A sum of squares for the transverse-field Ising model on a graph of seven sites and twelve bonds

Each site has a spin ½ with Pauli matrices X, Y, Z, and a string is a product of these. Enclose the lowest eigenvalue E₀ of
  (a) H = −3Z₁Z₂ − 3Z₁Z₃ − 3Z₂Z₄ − 2Z₃Z₅ − 2Z₃Z₆ − 2Z₃Z₇ − 2Z₄Z₅ − 2Z₄Z₆ − 2Z₄Z₇ − 3Z₅Z₆ − 3Z₅Z₇ − 3Z₆Z₇ − X₁ − X₂ − 2X₃ − 2X₄ − X₅ − X₆ − X₇
  (b) H = −Z₁Z₂ − 3Z₁Z₃ − 3Z₂Z₄ − Z₃Z₅ − Z₃Z₆ − Z₃Z₇ − Z₄Z₅ − Z₄Z₆ − Z₄Z₇ − Z₅Z₆ − Z₅Z₇ − Z₆Z₇ − 3X₁ − 3X₂ − X₃ − X₄ − 2X₅ − 2X₆ − 2X₇

Bounds are rounded outwards (lower ones down, upper ones up). Unless stated otherwise, percentages come from the rounded numbers as printed.

(a) Giving each term its own lowest eigenvalue, E₀ ≥ −39. The aim is to write the energy as a constant plus squares A†A, whose means cannot be negative. H is unchanged by the site permutations (5 6 7), (5 6) and (1 2)(3 4). Average the ground state over the group that these generate, and write ≃ between operators that then have equal means. Then H ≃ −3Z₁Z₂ − 6Z₁Z₃ − 12Z₃Z₅ − 9Z₅Z₆ − 2X₁ − 4X₃ − 3X₅. In A†A, two strings with real coefficients leave a cross term only if they commute, and a relative factor i reverses that. Take
  A₁ = 9 − 3Z₂Z₄ − 6Z₄Z₇ − 2X₄ + iZ₅Y₆ + iZ₅Y₇ − iZ₆Y₇
    A₁†A₁ = 133 − 54Z₂Z₄ − 108Z₄Z₇ − 36X₄ + 36Z₂Z₇ − 12Z₄Z₅X₇ + 12Z₄Z₆X₇ + 2Y₆Y₇ − 2Z₅Z₆ ≃ 133 − 54Z₁Z₃ − 108Z₃Z₅ − 36X₃ + 36Z₁Z₅ + 2Y₅Y₆ − 2Z₅Z₆
  A₂ = 9 − 3Z₁Z₂ − 2X₂ − 4Z₂Z₅ − 2Z₂Z₇
    A₂² = 114 − 54Z₁Z₂ − 36X₂ − 72Z₂Z₅ − 36Z₂Z₇ + 24Z₁Z₅ + 12Z₁Z₇ + 16Z₅Z₇ ≃ 114 − 54Z₁Z₂ − 36X₁ − 72Z₁Z₅ + 16Z₅Z₆
  A₃ = 9Z₅ − 9Z₇ − iY₅ + 2iY₇
    A₃†A₃ = 167 − 162Z₅Z₇ − 18X₅ − 36X₇ − 4Y₅Y₇ ≃ 167 − 162Z₅Z₆ − 54X₅ − 4Y₅Y₆
Let W = 2A₁†A₁ + A₂² + A₃†A₃, and compare it with the energy term by term:
operator | coefficient in W | in 18H
Z₁Z₂ | −54 | −54
Z₁Z₃ | 2·(−54) = −108 | −108
Z₃Z₅ | 2·(−108) = −216 | −216
Z₅Z₆ | 2·(−2) + 16 − 162 = −150 | −162
X₁ | −36 | −36
X₃ | 2·(−36) = −72 | −72
X₅ | −54 | −54
Z₁Z₅ | 2·36 − 72 = 0 | 0
Y₅Y₆ | 2·2 − 4 = 0 | 0
1 | 2·133 + 114 + 167 = 547 | 0
So 18H ≃ W − 547 − 12Z₅Z₆. As ⟨W⟩ ≥ 0 and no string's mean exceeds 1 in size, E₀ ≥ (−547 − 12)/18 = −559/18 ≥ −31.0556.

For an upper bound, take these blocks side by side (unnormalized, with Z = 1 on ↑):
  7|↑↑⟩ + |↑↓⟩ + |↓↑⟩ on sites 1 and 3, with ⟨X₁⟩ = ⟨X₃⟩ = 14/51, ⟨Z₁⟩ = ⟨Z₃⟩ = 49/51, ⟨Z₁Z₃⟩ = 47/51
  7|↑↑⟩ + |↑↓⟩ + |↓↑⟩ on sites 2 and 4, with ⟨X₂⟩ = ⟨X₄⟩ = 14/51, ⟨Z₂⟩ = ⟨Z₄⟩ = 49/51, ⟨Z₂Z₄⟩ = 47/51
  |↑↑↑⟩ on sites 5, 6 and 7, with ⟨X₅⟩ = ⟨X₆⟩ = ⟨X₇⟩ = 0, ⟨Z₅⟩ = ⟨Z₆⟩ = ⟨Z₇⟩ = ⟨Z₅Z₆⟩ = ⟨Z₅Z₇⟩ = ⟨Z₆Z₇⟩ = 1
A term's mean is the product of its parts' means in the blocks. This gives ⟨H⟩ = −3·(49/51)·(49/51) − 3·(47/51) − 3·(47/51) − 2·(49/51) − 2·(49/51) − 2·(49/51) − 2·(49/51) − 2·(49/51) − 2·(49/51) − 3 − 3 − 3 − 14/51 − 14/51 − 2·(14/51) − 2·(14/51) ≤ −30.4752.

Hence −31.0556 ≤ E₀ ≤ −30.4752, a gap of 1.9% of the trial energy's depth below the spectrum's mean (at 0). Numerically (uncertified) E₀ ≈ −30.7610, so the lower bound has 51% of the slack. Of the unrounded lower bound's slack in the ground state, in shares rounded to add up, the squares in turn hold 62%, 13%, 23%, and the leftover terms 2%.

(b) Term by term, E₀ ≥ −30. Average as before. Then H ≃ −Z₁Z₂ − 6Z₁Z₃ − 6Z₃Z₅ − 3Z₅Z₆ − 6X₁ − 2X₃ − 6X₅. Take
  A₁ = 5 − 4Z₁Z₃ − X₃ − 2Z₃Z₄
    A₁² = 46 − 40Z₁Z₃ − 10X₃ − 20Z₃Z₄ + 16Z₁Z₄
  A₂ = 9 − 7Z₃Z₇ − 2Z₅Z₇ − 6X₇ − 2iY₃Z₅ + 2iY₃Z₆ + 2iY₄Z₆ + 2iY₃Z₇ − 2iY₄Z₇
    A₂†A₂ = 190 − 126Z₃Z₇ − 44Z₅Z₇ − 108X₇ + 28Z₃Z₅ + 28X₃Z₅Z₇ − 28X₃Z₆Z₇ − 28X₃ − 24Y₃Y₇ + 24Y₄Y₇ − 8Z₅Z₆ − 8Y₃Y₄Z₅Z₆ + 8Y₃Y₄Z₅Z₇ ≃ 190 − 98Z₃Z₅ − 52Z₅Z₆ − 108X₅ − 28X₃
  A₃ = Z₁ − 9Z₂ + Z₃ + 5Z₄ + 6iY₂
    A₃†A₃ = 144 − 18Z₁Z₂ + 2Z₁Z₃ + 10Z₁Z₄ − 18Z₂Z₃ − 90Z₂Z₄ − 108X₂ + 10Z₃Z₄ ≃ 144 − 18Z₁Z₂ − 88Z₁Z₃ − 8Z₁Z₄ − 108X₁ + 10Z₃Z₄
Let W = A₁² + 2A₂†A₂ + 2A₃†A₃:
operator | in W | in 36H
Z₁Z₂ | 2·(−18) = −36 | −36
Z₁Z₃ | −40 + 2·(−88) = −216 | −216
Z₃Z₅ | 2·(−98) = −196 | −216
Z₅Z₆ | 2·(−52) = −104 | −108
X₁ | 2·(−108) = −216 | −216
X₃ | −10 + 2·(−28) = −66 | −72
X₅ | 2·(−108) = −216 | −216
Z₃Z₄ | −20 + 2·10 = 0 | 0
Z₁Z₄ | 16 + 2·(−8) = 0 | 0
1 | 46 + 2·190 + 2·144 = 714 | 0
So 36H ≃ W − 714 − 20Z₃Z₅ − 4Z₅Z₆ − 6X₃. Thus E₀ ≥ (−714 − 20 − 4 − 6)/36 = −62/3 ≥ −20.6667.

For an upper bound, take these blocks side by side:
  3|↑⟩ + |↓⟩ on site 1, with ⟨X₁⟩ = 3/5, ⟨Z₁⟩ = 4/5
  3|↑⟩ + |↓⟩ on site 2, with ⟨X₂⟩ = 3/5, ⟨Z₂⟩ = 4/5
  7|↑⟩ + |↓⟩ on site 3, with ⟨X₃⟩ = 7/25, ⟨Z₃⟩ = 24/25
  7|↑⟩ + |↓⟩ on site 4, with ⟨X₄⟩ = 7/25, ⟨Z₄⟩ = 24/25
  4|↑⟩ + |↓⟩ on site 5, with ⟨X₅⟩ = 8/17, ⟨Z₅⟩ = 15/17
  4|↑⟩ + |↓⟩ on site 6, with ⟨X₆⟩ = 8/17, ⟨Z₆⟩ = 15/17
  4|↑⟩ + |↓⟩ on site 7, with ⟨X₇⟩ = 8/17, ⟨Z₇⟩ = 15/17
This gives ⟨H⟩ = −(4/5)·(4/5) − 3·(4/5)·(24/25) − 3·(4/5)·(24/25) − (24/25)·(15/17) − (24/25)·(15/17) − (24/25)·(15/17) − (24/25)·(15/17) − (24/25)·(15/17) − (24/25)·(15/17) − (15/17)·(15/17) − (15/17)·(15/17) − (15/17)·(15/17) − 3·(3/5) − 3·(3/5) − 7/25 − 7/25 − 2·(8/17) − 2·(8/17) − 2·(8/17) ≤ −19.6495.

Hence −20.6667 ≤ E₀ ≤ −19.6495, a gap of 5.2% of the trial energy's depth below the spectrum's mean (at 0). Numerically E₀ ≈ −19.8034, so the lower bound has 85% of the slack. The squares hold 21%, 45%, 6%, and the leftover terms 28%.